Forces and potentials from energy bounds for ¹Σ⁺ and ³Π in NH⁶⁺ at R = 1 bohr

Two electrons move in the continuum around fixed nuclei: N and H are a distance R apart, where R = 1. In atomic units Ĥ = h₁ + h₂ + 1/r₁₂, with h = −∇²/2 − 7/r_N − 1/r_H. Energies omit the nuclear repulsion, 7/1 = 7. The point group is C∞v, of whose rotations about the z axis only multiples of 45° are used to sort the states. In each of the sectors ¹Σ⁺ (totally symmetric) and ³Π (transforming like x), the levels are E₀ ≤ E₁ ≤ …, with each multiplet counted once. What does an enclosure of E₀ prove about the exact state?

Bounds are rounded outwards (lower ones and ρ down, upper ones up), and the factor 2λ + 2c − s is rounded up. Relative widths come from the printed numbers.

Certified lower bounds on the levels of h include −25.502 (1σ), −7.653 (2σ), −7.022 (1π), −6.808 (3σ), −3.547 (2π) and −3.253 (3π). Their sums bound the levels of Ĥ, as the repulsion is positive. Bazley's projection, 1/r₁₂ ≥ (Q r₁₂ Q)⁻¹ with Q spanned by the pairs of 28 orbitals, restores part of it:

sector | some low configurations without repulsion | Bazley's E₀ ≥ | Bazley's E₁ ≥
¹Σ⁺ | (1σ)² −51.004, 1σ 2σ −33.155, 1σ 3σ −32.310 | −47.065 | −31.611
³Π | 1σ 1π −32.524, 1σ 2π −29.049, 1σ 3π −28.755 | −31.008 | −28.302

A normalized ψ of K correlated Gaussians has λ = ⟨Ĥ⟩ and r = (Ĥ − λ)ψ. Even with half its kinetic energy, h is certified to stay above −52. So with T the electrons' kinetic energy and any s > 0, Ĥ + c ≥ (T + s)/2 for c = 104 + s/2. Given ρ ≤ E₁ and μ ≥ ⟨r|(Ĥ + c)⁻¹|r⟩, the weighted Temple inequality bounds λ − E₀ by ε = μ(ρ + c)/(ρ − λ). Where Bazley's bound on E₀ is closer, ε is the distance to that. The part χ of ψ orthogonal to the exact state lies above ρ and has ⟨χ|Ĥ − E₀|χ⟩ ≤ ε, so ‖χ‖² ≤ b = ε/(ρ − λ) and ⟨χ|T|χ⟩ ≤ τ = 2ε + (2λ + 2c − s)b. By hydrogen's inequality ⟨χ|1/r|χ⟩ ≤ ‖χ‖‖∇χ‖, its 1/r₁₂ is at most √(bτ), and its Σ1/r over both electrons twice that. For an operator A ≥ 0, √⟨A⟩ obeys the triangle inequality, so the exact mean lies between the two values (√⟨ψ|A|ψ⟩ ± √⟨χ|A|χ⟩)², once the larger is divided by 1 − b. Each step is rounded outwards, with μ covering the rounding of λ, and each ± has one more unit in its last digit for the rounding of the root before it.

¹Σ⁺ has ρ = −31.62, s = 20 and c = 114. Some smaller bases give:

K | λ | μ | ε | b | τ | √(T in ψ) ± √τ | exact T
8 | −46.763 | 0.0542 | 0.295 | 0.0195 | 2.83 | 6.69 ± 1.70 | [24, 72]
16 | −46.7822 | 0.00469 | 0.0255 | 0.00169 | 0.245 | 6.691 ± 0.496 | [38, 52]
32 | −46.78392 | 0.000290 | 0.00158 | 0.000105 | 0.0152 | 6.691 ± 0.125 | [43.1, 46.5]

At K = 64 (3.0 s), λ = −46.7840222 and μ = 1.13×10⁻⁵. Rounding up, ε = 0.0000614, b = 0.0000614/15.1640222 = 4.05×10⁻⁶, τ = 2·0.0000614 + 114.44·4.05×10⁻⁶ = 0.000587 and √(bτ) = 4.88×10⁻⁵.

A | mean in ψ | its root ± √(bound in χ) | exact mean | relative width
T | 44.77336 | 6.6913 ± 0.0244 | [44.44, 45.11] | 1.5%
1/r₁₂ | 4.062676 | 2.01561 ± 0.00700 | [4.034, 4.091] | 1.4%
Σ1/r_N | 13.373544 | 3.65699 ± 0.00989 | [13.30, 13.45] | 1.1%
Σ1/r_H | 2.005256 | 1.41607 ± 0.00989 | [1.977, 2.034] | 2.8%

³Π has ρ = −28.302, s = 20 and c = 114 (its Gaussians also reach ³Φ, which Bazley's bound puts above −28.302). Some smaller bases give:

K | λ | μ | ε | b | τ | √(T in ψ) ± √τ | exact T
16 | −30.988 | 0.00743 | 0.020 | 0.00745 | 1.13 | 5.42 ± 1.08 | [18, 43]
32 | −30.9934 | 0.000775 | 0.0146 | 0.00543 | 0.823 | 5.417 ± 0.909 | [20, 41]
64 | −30.99371 | 0.000116 | 0.00370 | 0.00138 | 0.209 | 5.417 ± 0.459 | [24.5, 34.6]

At K = 128 (18 s), λ = −30.99374 and μ = 3.26×10⁻⁵. Rounding up, ε = 0.00104, b = 0.00104/2.69174 = 0.000387, τ = 2·0.00104 + 146.02·0.000387 = 0.0586 and √(bτ) = 0.00477.

A | mean in ψ | its root ± √(bound in χ) | exact mean | relative width
T | 29.3491 | 5.417 ± 0.244 | [26.7, 32.1] | 18%
1/r₁₂ | 1.45503 | 1.2062 ± 0.0692 | [1.29, 1.63] | 23%
Σ1/r_N | 8.55770 | 2.9254 ± 0.0978 | [7.9, 9.2] | 15%
Σ1/r_H | 1.89400 | 1.3762 ± 0.0978 | [1.63, 2.18] | 29%

The total energy E is E₀ ∈ [λ − ε, λ] plus the centres' own 7. The virial theorem gives the force on a uniform stretch, −R dE/dR = E + ⟨T⟩:

state | E | E + ⟨T⟩ | dE/dR | the frame tends to
¹Σ⁺ | [−39.7841, −39.7840] | [4.6559, 5.3260] | [−5.33, −4.65] | expand
³Π | [−23.9948, −23.9937] | [2.7052, 8.1063] | [−8.2, −2.7] | expand

The exact means are ordered (with overlapping ones in braces) as follows.
T: ³Π < ¹Σ⁺
1/r₁₂: ³Π < ¹Σ⁺
Σ1/r_N: ³Π < ¹Σ⁺
Σ1/r_H: {³Π, ¹Σ⁺}